Quantum free energy of a double well with a promoting mode at T = 1

With ħ and Boltzmann's constant 1, H = (p_x² + p_y²)/2 + V on the whole plane, and V = −2x² + (9/2)y² + (1/4)(x² − y)² + (1/2)x⁴. Bound F = −T ln Z, where Z = tr e^(−H/T).

Bounds are rounded outwards (lower ones down, upper ones up), and the gaps between them come from the printed numbers, unless stated otherwise.

Expanded, V = (3/4)x⁴ − (1/2)x²y − 2x² + (19/4)y².

Take a Gaussian state centred at 0 with covariances [7/11, 0; 0, 2/11] in position and [17/15, 0; 0, 5/3] in momentum. By Wick, ⟨x⁴⟩ = 147/121, ⟨x²y⟩ = 0, ⟨x²⟩ = 7/11 and ⟨y²⟩ = 2/11, so ⟨H⟩ = 7/5 + 441/484 − 14/11 + 19/22 = 4603/2420. The covariances' product has eigenvalues (n + ½)² = 10/33, 119/165, and those Bose occupations give the entropy S = Σ[(n + 1)ln(n + 1) − n ln n] ≈ 0.9740. Any state has ⟨H⟩ − TS ≥ F (Gibbs–Bogoliubov), so F ≤ 0.9281.

Oscillator states |n,m⟩ of frequencies 13/10 and 31/10 have ⟨H⟩ ≈ 0.66568n² − 0.22278n + 3.0823m + 1.4297, whose lowest values are 1.430, 1.873, 3.647, 4.512, 4.955, 6.729. By Peierls's inequality their Boltzmann factors sum to at most Z, so all those with n, m ≤ 17 together give F ≤ 0.8198.

From below, V = (3/10)x² + (9/2)y² − (7/10)y − 177/100 + P with P = (1/4)(x² − y − 7/5)² + (1/2)(x² − 8/5)² ≥ 0. Dropping P lowers every level, and leaves a harmonic well with floor −647/360 at (0, 7/90) and ω² = 3/5, 9. The floor plus Σ T ln(2 sinh(ω/2T)), about −1.79722 − 0.23054 + 1.44893, gives F ≥ −0.5789.

Golden–Thompson, tr e^(A+B) ≤ tr e^A e^B, puts F above its classical value: Z ≤ (T/2π) ∫e^(−V/T). The first factor is 0.15915, and interval arithmetic puts the integral at most 6.338, so F ≥ −0.0087.

Jensen's inequality for paths about their centroid (Feynman–Hibbs) smears V with variance 1/(12T) = 1/12 into (3/4)x⁴ − (1/2)x²y − (13/8)x² + (19/4)y² − (1/24)y + 47/192. The same formula then bounds Z from below, with an integral of at least 3.387, so F ≤ 0.6180.

Another split, picked for its gap in a larger basis, is V = (7/2)x² + (9/2)y² − (3/2)y − 41/4 + P with P = (1/4)(x² − y − 3)² + (1/2)(x² − 4)². Now keep P, and let Π project on the harmonic well's states of few quanta. The levels of ΠHΠ bound F from above. Replacing P by the smaller PΠ(ΠPΠ)⁻¹ΠP (Bazley–Fox) bounds it from below, and changes only finitely many harmonic levels, so the rest sum exactly. Gaps are relative to the estimated mean energy above V's minimum, Δ ≈ 3.04.
quanta | states | F ≥ | F ≤ | gap/Δ | time
1 | 3 | −3.265 | 1.560 | 159% | <0.01 s
2 | 6 | −1.171 | 1.071 | 74% | <0.01 s
4 | 15 | 0.502 | 0.639 | 4.5% | <0.01 s
6 | 28 | 0.5689 | 0.5745 | 0.18% | 0.01 s
8 | 45 | 0.5699 | 0.5718 | 0.063% | 0.02 s
12 | 91 | 0.570341 | 0.570375 | 0.0011% | 0.04 s
16 | 153 | 0.5703466 | 0.5703473 | 2.3×10⁻⁵% | 0.08 s
With 28 states the first levels lie in [1.160, 1.164], [1.685, 1.690], [3.35, 3.38], [4.262, 4.271], [4.70, 4.72], [5.22, 5.29]. With the first split, 45 states would leave an unrounded gap of 3.5% of Δ. That split's harmonic bound beats the first row's lower bound.

These are the bounds on F over a range of temperatures, with each simple method's parameters chosen anew.
T | harmonic: F ≥ | classical: F ≥ | 153 states | Gaussian: F ≤ | Peierls: F ≤ | Hibbs: F ≤
2 | −2.493 | −1.309 | [−0.990, −0.989] | −0.520 | −0.695 | −0.980
1 | −0.579 | −0.009 | [0.570, 0.571] | 0.929 | 0.820 | 0.618
1/2 | 0.004 | 0.022 | [1.005, 1.006] | 1.276 | 1.233 | 1.243
1/4 | 0.180 | −0.308 | [1.132, 1.133] | 1.342 | 1.338 | 1.985